Testing seven moments of three qubits

X, Y, Z are Pauli matrices. Does any state have these means?
  (a) ⟨X₁X₃⟩ = 0.3, ⟨X₂Z₃⟩ = −0.7, ⟨Z₂Z₃⟩ = −0.7, ⟨Y₁X₂Y₃⟩ = 0.3, ⟨Y₁Y₂X₃⟩ = 0, ⟨Y₁Z₂Y₃⟩ = 0.7, ⟨Z₁X₂Z₃⟩ = 0
  (b) ⟨X₁X₃⟩ = 0.4, ⟨X₂Z₃⟩ = 0.2, ⟨Z₂Z₃⟩ = −0.3, ⟨Y₁X₂Y₃⟩ = −0.4, ⟨Y₁Y₂X₃⟩ = 0, ⟨Y₁Z₂Y₃⟩ = 0.3, ⟨Z₁X₂Z₃⟩ = 1
  (c) ⟨X₁X₃⟩ = −0.4, ⟨X₂Z₃⟩ = 0.4, ⟨Z₂Z₃⟩ = 0.4, ⟨Y₁X₂Y₃⟩ = −0.3, ⟨Y₁Y₂X₃⟩ = 0.3, ⟨Y₁Z₂Y₃⟩ = −0.4, ⟨Z₁X₂Z₃⟩ = 0.6
  (d) ⟨X₁X₃⟩ = 0.5, ⟨X₂Z₃⟩ = −0.7, ⟨Z₂Z₃⟩ = 0.5, ⟨Y₁X₂Y₃⟩ = 0.5, ⟨Y₁Y₂X₃⟩ = −0.5, ⟨Y₁Z₂Y₃⟩ = −0.3, ⟨Z₁X₂Z₃⟩ = −0.6

(a) For A = x₁·X₁X₂ + x₂·X₂X₃ + x₃·Z₂X₃ + x₄·iY₁Z₃ + x₅·Y₂Y₃ with real x, every state has ⟨A†A⟩ = xᵀMx ≥ 0. Here Mᵢⱼ is the real part of ⟨Oᵢ†Oⱼ⟩, for the operators O in A:
  M₁₁ = 1; M₁₂ = ⟨X₁X₃⟩; M₁₃ = 0; M₁₄ = −⟨Z₁X₂Z₃⟩; M₁₅ = 0
  M₂₂ = 1; M₂₃ = 0; M₂₄ = ⟨Y₁X₂Y₃⟩; M₂₅ = −⟨Z₂Z₃⟩
  M₃₃ = 1; M₃₄ = ⟨Y₁Z₂Y₃⟩; M₃₅ = ⟨X₂Z₃⟩
  M₄₄ = 1; M₄₅ = −⟨Y₁Y₂X₃⟩
  M₅₅ = 1
With the given numbers, M = [[1, 0.3, 0, 0, 0], [0.3, 1, 0, 0.3, 0.7], [0, 0, 1, 0.7, −0.7], [0, 0.3, 0.7, 1, 0], [0, 0.7, −0.7, 0, 1]]. No principal 2 × 2 minor is negative. Completing squares,
  10xᵀMx = (1/10)(10x₁ + 3x₂)² + (1/10)(10x₃ + 7x₄ − 7x₅)² + (1/510)(30x₂ + 51x₄ + 49x₅)² + (5/51)(21x₂ + 2x₅)² − (359/10)x₂².

The squared forms are independent, so a negative coefficient makes xᵀMx negative for some x, and no state has these means. For example, A = X₂X₃ − 2Z₂X₃ + iY₁Z₃ − 2Y₂Y₃ demands 10 + 2⟨Y₁X₂Y₃⟩ + 4⟨Z₂Z₃⟩ − 4⟨Y₁Z₂Y₃⟩ + 8⟨X₂Z₃⟩ + 4⟨Y₁Y₂X₃⟩ ≥ 0, but 10 + 2·0.3 + 4·(−0.7) − 4·0.7 + 8·(−0.7) = −0.6.

(b) With the given numbers, M = [[1, 0.4, 0, −1, 0], [0.4, 1, 0, −0.4, 0.3], [0, 0, 1, 0.3, 0.2], [−1, −0.4, 0.3, 1, 0], [0, 0.3, 0.2, 0, 1]]. Completing squares,
  10xᵀMx = (2/5)(5x₁ + 2x₂ − 5x₄)² + (3/70)(14x₂ + 5x₅)² + (1/1750)(28x₃ + 125x₅)² + (3/49750)(398x₃ + 125x₄)² − (375/398)x₄².

No state has these means: A = 2X₁X₂ − Z₂X₃ + 2iY₁Z₃ demands 9 − 8⟨Z₁X₂Z₃⟩ − 4⟨Y₁Z₂Y₃⟩ ≥ 0, but 9 − 8 − 4·0.3 = −0.2.

(c) With the given numbers, M = [[1, −0.4, 0, −0.6, 0], [−0.4, 1, 0, −0.3, −0.4], [0, 0, 1, −0.4, 0.4], [−0.6, −0.3, −0.4, 1, −0.3], [0, −0.4, 0.4, −0.3, 1]]. Completing squares,
  10xᵀMx = (2/5)(5x₁ − 2x₂ − 3x₄)² + (2/5)(5x₃ − 2x₄ + 2x₅)² + (1/120)(−27x₂ + 24x₄ − 7x₅)² + (1/3720)(93x₂ − 223x₅)² − (500/93)x₅².

No state has these means: A = 2X₁X₂ + 2X₂X₃ + 2iY₁Z₃ + Y₂Y₃ demands 13 + 8⟨X₁X₃⟩ − 8⟨Z₁X₂Z₃⟩ + 8⟨Y₁X₂Y₃⟩ − 4⟨Z₂Z₃⟩ − 4⟨Y₁Y₂X₃⟩ ≥ 0, but 13 + 8·(−0.4) − 8·0.6 + 8·(−0.3) − 4·0.4 − 4·0.3 = −0.2.

(d) With the given numbers, M = [[1, 0.5, 0, 0.6, 0], [0.5, 1, 0, 0.5, −0.5], [0, 0, 1, −0.3, −0.7], [0.6, 0.5, −0.3, 1, 0.5], [0, −0.5, −0.7, 0.5, 1]]. Completing squares,
  10xᵀMx = (1/10)(10x₁ + 5x₂ + 6x₄)² + (1/10)(10x₃ − 3x₄ − 7x₅)² + (1/30)(15x₂ + 4x₄ − 10x₅)² + (1/1590)(127x₄ + 53x₅)² − (1372/265)x₄².

No state has these means: A = X₂X₃ + Z₂X₃ − iY₁Z₃ + 2Y₂Y₃ demands 7 − 2⟨Y₁X₂Y₃⟩ − 4⟨Z₂Z₃⟩ − 2⟨Y₁Z₂Y₃⟩ + 4⟨X₂Z₃⟩ + 4⟨Y₁Y₂X₃⟩ ≥ 0, but 7 − 2·0.5 − 4·0.5 − 2·(−0.3) + 4·(−0.7) + 4·(−0.5) = −0.2.